When does the well (1 + 2r)/(1 + r)⁸ first bind in the s wave? Pointwise and averaged bounds

Take H = −∇² − g v(r) (ħ = 1, mass ½) in the continuum in three dimensions, with v(r) = (1 + 2r)/(1 + r)⁸. Bound states with ℓ = 0 appear at g = g₁, g₂, …. Write the radial function at zero energy as f/r, and bound g₁ by iterating from f₀ = 1 − 1/(1 + r). Compare the start 1 − 1/(1 + r)², and the case of v multiplied by 1/(1 + r)².

Bounds are rounded outwards (lower ones down, upper ones up), and Temple's parameter ρ is rounded down. Errors and gaps come from the printed numbers.

Let h = Gf be the bounded solution of −h″ = v f with h(0) = 0. G has a positive kernel and eigenvalues 1/gⱼ, so g₁ lies between the extremes of f/Gf for any positive f (Collatz–Wielandt). Put fₙ₊₁ = Gfₙ and y = 1 + r.

v f₀ = 2/y⁷ − 3/y⁸ + 1/y⁹
f₁ = 11/840 − 1/(15y⁵) + 1/(14y⁶) − 1/(56y⁷)
f₀/f₁ has an interior minimum just above 31.6 at r ≈ 0.15, and has its maximum 1/(11/840) = 840/11 ≈ 76.364 at r = ∞.
v f₁ = 11/(420y⁷) − 11/(840y⁸) − 2/(15y¹²) + 22/(105y¹³) − 3/(28y¹⁴) + 1/(56y¹⁵)
f₂ = 179/514800 − 11/(12600y⁵) + 11/(35280y⁶) + 1/(825y¹⁰) − 1/(630y¹¹) + 1/(1456y¹²) − 1/(10192y¹³)
f₁/f₂ has its minimum, from the slopes, (5/168)/(125/144144) = 858/25 = 34.32 at r = 0, and has its maximum (11/840)/(179/514800) = 47190/1253 ≈ 37.662 at r = ∞. Then f₃ and f₄ are found in the same way, but not written out.

G is symmetric, so aᵢ₊ⱼ = ∫₀^∞ v fᵢ fⱼ dr depends only on i + j, and each aₖ/aₖ₊₁ is a Rayleigh quotient above g₁.
a₀ = 1/3 − 5/7 + 1/2 − 1/9 = 1/126 ≈ 0.007936508
a₁ = 11/2520 − 11/1960 + 11/6720 − 2/165 + 1/35 − 19/780 + 1/112 − 1/840 = 4421/20180160 ≈ 0.0002190766, a₀/a₁ = 160160/4421 ≈ 36.22710
a₂ = 1133/184352896 ≈ 6.145822×10⁻⁶, a₁/a₂ = 19991762/560835 ≈ 35.64642
a₃ ≈ 1.7288442×10⁻⁷, a₂/a₃ ≈ 35.54873
a₄ ≈ 4.8659159×10⁻⁹, a₃/a₄ ≈ 35.52968

Temple's inequality needs a number ρ ≤ g₂. Here Tr G = ∫ r v dr = 3/70 ≈ 0.042857, so g₁ ≤ a₁/a₂ ≤ 35.65 gives g₂ ≥ 1/(3/70 − 1/35.65) ≥ 67.5. With ρ = 67.5, g₁ ≥ (ρaₖ₊₁ − aₖ)/(ρaₖ₊₂ − aₖ₊₁) if the numerator is positive, and k = 0 gives about 0.00685116/0.000195766. The row for fₙ gives the extremes of fₙ₋₁/fₙ, and then Temple's lower and Rayleigh's upper bound from the unrounded moments up to a₂ₙ, each pair with its relative gap.

iterate | least ratio | greatest | gap/g₁ | Temple | Rayleigh | gap/g₁
f₁ | 31.6 | 76.4 | 126% | 34.99 | 35.65 | 1.9%
f₂ | 34.3 | 37.7 | 9.6% | 35.508 | 35.5297 | 0.061%
f₃ | 35.20 | 35.87 | 1.9% | 35.52399 | 35.52492 | 0.0026%
f₄ | 35.450 | 35.592 | 0.40% | 35.524663 | 35.524705 | 0.00012%

A validated node count gives 35.5246946 < g₁ < 35.5246947, and g₂ ≈ 165.9. Measured from the middle of that interval, the last step divided the least ratio's error by 4.3 and Rayleigh's by 22. Knowing g₂ ≥ 165 would raise Temple's bound at f₂ to 35.52444, and cut its error from 0.047% to 0.00072%.

Starting instead from f₀ = 1 − 1/(1 + r)²:
v f₀ = 2/y⁷ − 1/y⁸ − 2/y⁹ + 1/y¹⁰
f₁ = 53/2520 − 1/(15y⁵) + 1/(42y⁶) + 1/(28y⁷) − 1/(72y⁸)
f₀/f₁ has an interior minimum just above 33.9 at r ≈ 0.26, and has its maximum 1/(53/2520) = 2520/53 ≈ 47.547 at r = ∞.
v f₁ = 53/(1260y⁷) − 53/(2520y⁸) − 2/(15y¹²) + 4/(35y¹³) + 1/(21y¹⁴) − 4/(63y¹⁵) + 1/(72y¹⁶)
f₂ = 223/386100 − 53/(37800y⁵) + 53/(105840y⁶) + 1/(825y¹⁰) − 1/(1155y¹¹) − 1/(3276y¹²) + 2/(5733y¹³) − 1/(15120y¹⁴)
f₁/f₂ has an interior minimum just above 35.19 at r ≈ 0.15, and has its maximum (53/2520)/(223/386100) = 113685/3122 ≈ 36.414 at r = ∞.
a₀ = 1/3 − 1/7 − 1/2 + 2/9 + 1/5 − 1/11 = 151/6930 ≈ 0.02178932
a₁ = 943487/1543782240 ≈ 0.0006111529, a₀/a₁ = 33637968/943487 ≈ 35.65282
a₂ ≈ 0.000017194186, a₁/a₂ ≈ 35.54416
So a₁/a₂ gives g₁ ≤ 35.545, an error of 0.057% instead of 0.35%, and f₁/f₂ lies between 35.19 and 36.42, a gap of 3.5% instead of 9.6%.

For v multiplied by 1/(1 + r)², from f₀ = 1 − 1/(1 + r):
v f₀ = 2/y⁹ − 3/y¹⁰ + 1/y¹¹
f₁ = 13/2520 − 1/(28y⁷) + 1/(24y⁸) − 1/(90y⁹)
f₀/f₁ has an interior minimum just above 58.1 at r ≈ 0.071, and has its maximum 1/(13/2520) = 2520/13 ≈ 193.85 at r = ∞.
v f₁ = 13/(1260y⁹) − 13/(2520y¹⁰) − 1/(14y¹⁶) + 5/(42y¹⁷) − 23/(360y¹⁸) + 1/(90y¹⁹)
f₂ = 3019/43182720 − 13/(70560y⁷) + 13/(181440y⁸) + 1/(2940y¹⁴) − 1/(2016y¹⁵) + 23/(97920y¹⁶) − 1/(27540y¹⁷)
f₁/f₂ has its minimum, from the slopes, (1/60)/(7/27540) = 459/7 ≈ 65.571 at r = 0, and has its maximum (13/2520)/(3019/43182720) = 222768/3019 ≈ 73.789 at r = ∞.
a₀ = 1/4 − 5/9 + 2/5 − 1/11 = 7/1980 ≈ 0.003535354
a₁ = 13/10080 − 13/7560 + 13/25200 − 1/210 + 1/84 − 461/42840 + 1/240 − 1/1710 = 347/6976800 ≈ 0.00004973627, a₀/a₁ = 271320/3817 ≈ 71.08200
a₂ = 35179/48912692400 ≈ 7.192203×10⁻⁷, a₁/a₂ = 92443923/1336802 ≈ 69.15304
a₃ ≈ 1.0447800×10⁻⁸, a₂/a₃ ≈ 68.83940
a₄ ≈ 1.5190218×10⁻¹⁰, a₃/a₄ ≈ 68.77979
Tr G = 11/504 ≈ 0.021825 and g₁ ≤ a₁/a₂ ≤ 69.16 allow ρ = 135. Temple's quotient at f₂ is about (6.91233×10⁻⁷)/(1.00590×10⁻⁸), so the moments give 68.717 ≤ g₁ ≤ 68.780, while f₁/f₂ lies between 65.5 and 73.8. These gaps are 0.092% and 12% of the node count's g₁ ≈ 68.76.